Dicke model of 50 qubits

N = 50 qubits with Pauli matrices X, Y, Z couple to an untruncated mode through q = a + a† and y = ΣXᵢ/√N. In units of a's quantum,
H = a†a + 0.75ΣZᵢ + 0.6qy.
Enclose the ground energy E over all spin sectors, and ⟨q²⟩.

Bounds and percentage ranges are rounded outwards (lower ends down, upper ends up), and product states' energies are rounded up. Gaps and percentage errors come from the printed numbers.

With |A|² = A†A, a†a = |a − a†|²/4 + q²/4 − 1/2, so the commuting coordinates x = (q, y) have the potential xᵀKx/4, with K = [1, 1.2; 1.2, 0]. The qubits' splitting is Δ = 1.5. If their total spin were an oscillator (Holstein–Primakoff), the squared frequencies would be the eigenvalues of diag(1, 1.5)(K + diag(0, 1.5)), so z² − 3.25z + 0.09 = 0 and z ≈ 0.0279, 3.22. The unrounded roots estimate E as (Σ√z − 2.5)/2 − 37.5 ≈ −37.76893. A product state with ⟨X⟩ = 0, and each mode in its best Gaussian state, gives E ≤ −37.5000. Ritz's method on 3321 permutation-symmetric states about it gives E ≤ −37.7511, a gain of C ≈ 0.251.

From below, subtract |A|²/4 for one operator A on each mode and each qubit, as if the ground state were a Gaussian in x.
For a: A = (a − a†) + 0.68q + 0.6y. Its commutator leaves (0.68 − 1)/2 = −0.16.
For a qubit: A = −icY + 1.24(X − y/√50) + (0.72q + 1.07y)/√50. Its own X has the weight 1.24 + (1.07 − 1.24)/50 = 1.2366, so c = 1.5/1.2366 ≈ 1.213003 makes the commutator supply 0.75Z. In the sum over the group, Σ(X − y/√N)² = N − y² and its cross terms cancel, so the group costs 50(c² + 1.24²)/4 ≤ 37.6123.
Let W's rows be the linear forms in x that end each A. What is left of K is
K + diag(0, 1.24²) − WᵀW = [0.0192, 0.0216; 0.0216, 0.0327].
That is positive semidefinite, with the nonzero pivots 0.019, 0.0084, so E ≥ −0.16 − 37.6123 = −37.7723.

With more digits, and with parts of W left out:
restriction | lower bound | gap/C | time
no x in the mode's A (adiabatic) | −38.001 | 1.0 | 10 ms
W diagonal | −38.514 | 3.0 | 10 ms
no q in the qubits' A | −38.061 | 1.2 | 10 ms
no y in the mode's A | −37.886 | 0.54 | 10 ms
no restriction | −37.7586 | 0.030 | 10 ms
The oscillator estimate is too low by 4.1% to 7.2% of C.

Re-optimized squares give H + 0.01q² ≥ −37.7271 and H − 0.01q² ≥ −37.8005. Subtracting E ≤ −37.7511 and dividing shows 2.4 ≤ ⟨q²⟩ ≤ 4.94 in the ground state, where a's vacuum has 1.

With one thing changed, and C taken afresh in each row:
change | product state's ⟨X⟩ | its energy | oscillator estimate | E | gap/C
mode–qubit couplings × 0.25 | 0 | −37.5000000 | −37.5091729 | [−37.5091720, −37.5091702] | 2.0e-4
× 0.5 | 0 | −37.500000 | −37.539077 | [−37.539042, −37.539022] | 5.1e-4
× 0.75 | 0 | −37.50000 | −37.60058 | [−37.60027, −37.60004] | 0.0023
× 1.5 | 0.886 | −49.180 | unstable | [−49.421, −49.224] | 4.5
× 2 | 0.965 | −76.882 | unstable | [−77.044, −76.897] | 9.8
each N × 4 | 0 | −150.0000 | −150.2689 | [−150.2659, −150.2626] | 0.013
each N × 20 | 0 | −750.00000 | −750.26893 | [−750.26828, −750.26745] | 0.0031